Ground-state energy of a 4:1 mixture of parallel dipoles with Z = 1 and 3 in 2 dimensions

Classical parallel dipoles of the species P and Q, with moments Z = 1 and 3, fill a plane in the proportions 4:1. The pair energy is Z_i Z_j/r³. The dipoles are normal to the plane, and there is one per unit area on average. Bound E₀, the infimum of the energy per formula unit P₄Q over all periodic arrangements, with any cell.

Bounds are rounded outwards (lower ones down, upper ones up). Gaps and other differences come from the printed bounds.

Write 1/r³ = (2/√π) ∫ √τ exp(−τr²) dτ. Each Gaussian is nonnegative and so is its transform, so it contributes at least the larger of 0 and ½[(49/5)π/τ − 13], from the mean density and ΣZ² = 13. They cross at τ = (49/65)π. Integrating gives Onsager's smearing bound, E₀ ≥ (4π/3) × 13 × (49/65)^(3/2) ≥ 35.64.

A crystal with the energy ε per particle at density 1 has ερ^(3/2) at density ρ. Coexisting crystals at equal pressure then have the mean energy ⟨ε^(2/5)⟩^(5/2), so the table gives ε^(2/5). It has the pure crystals and the best compounds tried (overall or for this composition), whose free parameters are tuned within a range.
formula | structure type | if unmixed | change | value, at most
P | triangular | – | – | 1.816362
Q | triangular | – | – | 4.374208
PQ | checkerboard | 3.095285 | −0.0082 | 3.087073
PQ | alternating rows (b/a = 1.3) | 3.095285 | −0.0067 | 3.088551
PQ₂ | double rows (b/a = 4.1) | 3.521593 | −0.0059 | 3.515678
P₂Q | double rows (b/a = 2.43) | 2.668977 | −0.012 | 2.657267
P₂Q | centred honeycomb | 2.668977 | −0.011 | 2.657773
P₄Q | squares in squares | 2.327931 | −0.011 | 2.317304
The lowest combination with the right composition is P₄Q, with E ≤ 40.873. Here P₄Q is p4mm with a = 2.236, Q at (0, 0), P at (0.209, 1/2).

More generally, replace each pair energy by a smooth h_ij(r) that is no larger. If the matrix of Fourier transforms ĥ_ij(k) is positive semidefinite, the sum of h over all pairs and self-pairs is a sum of squares over k, so keeping k = 0 alone gives E₀ ≥ [Σ n_i n_j ĥ_ij(0)/5 − Σ n_i h_ii(0)]/2, where n = 4, 1. A semidefinite program takes h_ij as a Gaussian-smoothed pair energy plus a polynomial in r² times a Gaussian, and interval arithmetic verifies it. Its dual is the relaxed optimum, a set of neighbour shells (uncertified, and counted only above 0.02 neighbours) that no crystal need have. The table has the nearest shell of each kind of pair. Gaps are relative to the size of the upper bound.
method | P around P | Q around P | Q around Q | lower bound | gap | seconds (per Gaussian width)
Gaussians | – | – | – | 35.64 | 13% | –
degree 3 | 4.3 at 0.97 | 2.32 at 1.28 | – | 40.509 | 0.89% | 0.6
degree 7 | 3.8 at 0.98 | 1.89 at 1.19 | 4.69 at 2.31 | 40.707 | 0.41% | 0.98
degree 15 | 3.78 at 0.98 | 1.86 at 1.19 | 3.13 at 2.28 | 40.720 | 0.37% | 1.8
degree 25 | 3.78 at 0.98 | 1.86 at 1.19 | 3.83 at 2.33 | 40.720 | 0.37% | 4.0
So 40.720 ≤ E₀ ≤ 40.873. For comparison, P₄Q has 2 P around P at 0.92, 2 Q around P at 1.21 and 4 Q around Q at 2.24.

Do the species mix? For one species with Z = 1 at density 1, the same method proves an energy ε of at least 4.4463725 per particle. By scaling, a fully separated state, whatever its crystals, has E ≥ 5[Σ n (Z²ε)^(2/5)/5]^(5/2) ≥ 41.342, and the pure crystals above give E ≤ 41.343. The combination above is lower, so mixing saves between 0.469 and 0.623 per formula unit.